A particle in a polyiamond of 24 triangles

·· ·· ·· ·· ·· ▲A ·· ·· ·· ▲B
·· ·· ▲C ▼D ▲E ▼F ▲G ▼H ▲I ▼J
▼K ▲L ▼M ▲N ▼O ▲P ▼Q ▲R ▼S ··
·· ▼T ▲U ▼V ·· ▼W ▲X ·· ·· ··

These equilateral triangles of side 1 are joined along their common edges. Bound the lowest eigenvalue λ₁ of the continuum −∇² with hard walls. Where is the particle?

Bounds are rounded outwards (lower ones down, upper ones up), and the tabulated levels μ are rounded down. Gaps come from the printed bounds.

The area is 6√3, so Faber–Krahn gives λ₁ ≥ 1.748. Along the three lattice directions, chord lengths ℓ are at most (5, 4, 3) in O; (4, 4, 3) in E and F; (5, 3, 3) in P, Q and R. Each chord costs at least π²/ℓ², |∇ψ|² is 2/3 of the three squared derivatives' sum, and no triangle, listed or not, has a smaller Σ1/ℓ² than the first, so λ₁ ≥ (2π²/3)(1/25 + 1/16 + 1/9) ≥ 1.405.

Crouzeix–Raviart functions are linear on each triangle and match only at edge midpoints. Their lowest level μ obeys μu = 16u − 4s, where s sums u over the other edges of an edge's two triangles. By Collatz–Wielandt, the largest s/u for any positive u on the 27 inner edges bounds μ from below:

edge | u | s | s/u ≤
AF | 36 | 64 + 59 = 123 | 3.417
BJ | 4 | 12 | 3.000
CD | 24 | 33 + 48 = 81 | 3.375
CM | 33 | 24 + 35 + 53 = 112 | 3.394
DE | 48 | 24 + 64 + 76 = 164 | 3.417
EF | 64 | 36 + 48 + 76 + 59 = 219 | 3.422
EO | 76 | 48 + 64 + 72 + 76 = 260 | 3.422
FG | 59 | 36 + 64 + 41 + 61 = 202 | 3.424
GH | 41 | 59 + 61 + 20 = 140 | 3.415
GQ | 61 | 59 + 41 + 66 + 42 = 208 | 3.410
HI | 20 | 41 + 12 + 15 = 68 | 3.400
IJ | 12 | 4 + 20 + 15 = 39 | 3.250
IS | 15 | 20 + 12 + 17 = 49 | 3.267
KL | 16 | 35 + 18 = 53 | 3.313
LM | 35 | 33 + 16 + 18 + 53 = 120 | 3.429
LT | 18 | 16 + 35 + 10 = 61 | 3.389
MN | 53 | 33 + 35 + 72 + 41 = 181 | 3.416
NO | 72 | 76 + 53 + 41 + 76 = 246 | 3.417
NV | 41 | 53 + 72 + 15 = 140 | 3.415
OP | 76 | 76 + 72 + 66 + 46 = 260 | 3.422
PQ | 66 | 61 + 76 + 46 + 42 = 225 | 3.410
PW | 46 | 76 + 66 + 14 = 156 | 3.392
QR | 42 | 61 + 66 + 17 = 144 | 3.429
RS | 17 | 15 + 42 = 57 | 3.353
TU | 10 | 18 + 15 = 33 | 3.300
UV | 15 | 41 + 10 = 51 | 3.400
WX | 14 | 46 | 3.286

So μ ≥ 16 − 4×24/7 = 16/7, from LM and QR. Liu's bound 1/λ₁ ≤ 1/μ + (0.1893h)² allows for what such functions miss on triangles of side h. With h = 1 it gives λ₁ ≥ 2.112. From above, take a continuous piecewise linear ψ with these values on the lattice with h = 1/2, where dots lie on the wall:

                         ·               ·
                       ·   ·           ·   ·
             ·   ·   ·   6   ·   ·   ·   0   ·
           ·   8  12  14  13   9   5   2   ·
 ·   ·   ·  10  16  19  19  15  10   5   ·
   ·   3   9  14  15  15  13   9   5   ·
     ·   5  10   9   ·   6   ·   ·   ·
       ·   4   5   ·   ·   1   ·
         ·   ·   ·       ·   ·   ·

With Σψ² = 3442 and Σψψ′ = 8278 over neighbouring pairs, λ₁ ≤ 32(10326 − 8278)/(10326 + 8278) ≤ 3.523. On finer meshes, the same two methods give:

h | edges | μ | lower | upper | gap/upper | time
1/2 | 126 | 2.778 | 2.710 | 3.515 | 23% | 9 ms
1/4 | 540 | 2.956 | 2.936 | 3.223 | 8.9% | 20 ms
1/8 | 2232 | 3.0268 | 3.021 | 3.129 | 3.5% | 40 ms
1/16 | 9072 | 3.0549 | 3.053 | 3.096 | 1.4% | 0.4 s (also bounding λ₂ to λ₅)

Given λ₂ ≥ 4.74 from the last mesh, Lehmann–Goerisch with 2601 quartic functions narrows this to 3.07410 ≤ λ₁ ≤ 3.07437.

From the largest down, the probabilities in the best trial state, and in brackets those of the Crouzeix–Raviart eigenvector at h = 1 (both uncertified), are O 16.3% (16.6%), E 13.4% (12.1%), Q 9.8% (9.6%), N 9.6% (9.5%), G 9.4% (8.7%), P 9.3% (12.0%), F 7.6% (8.8%), M 6.8% (5.0%), D 3.4% (2.8%), C 2.8% (1.6%), L 1.8% (1.7%), H 1.7% (2.0%) and the other twelve together 8.1% (9.6%).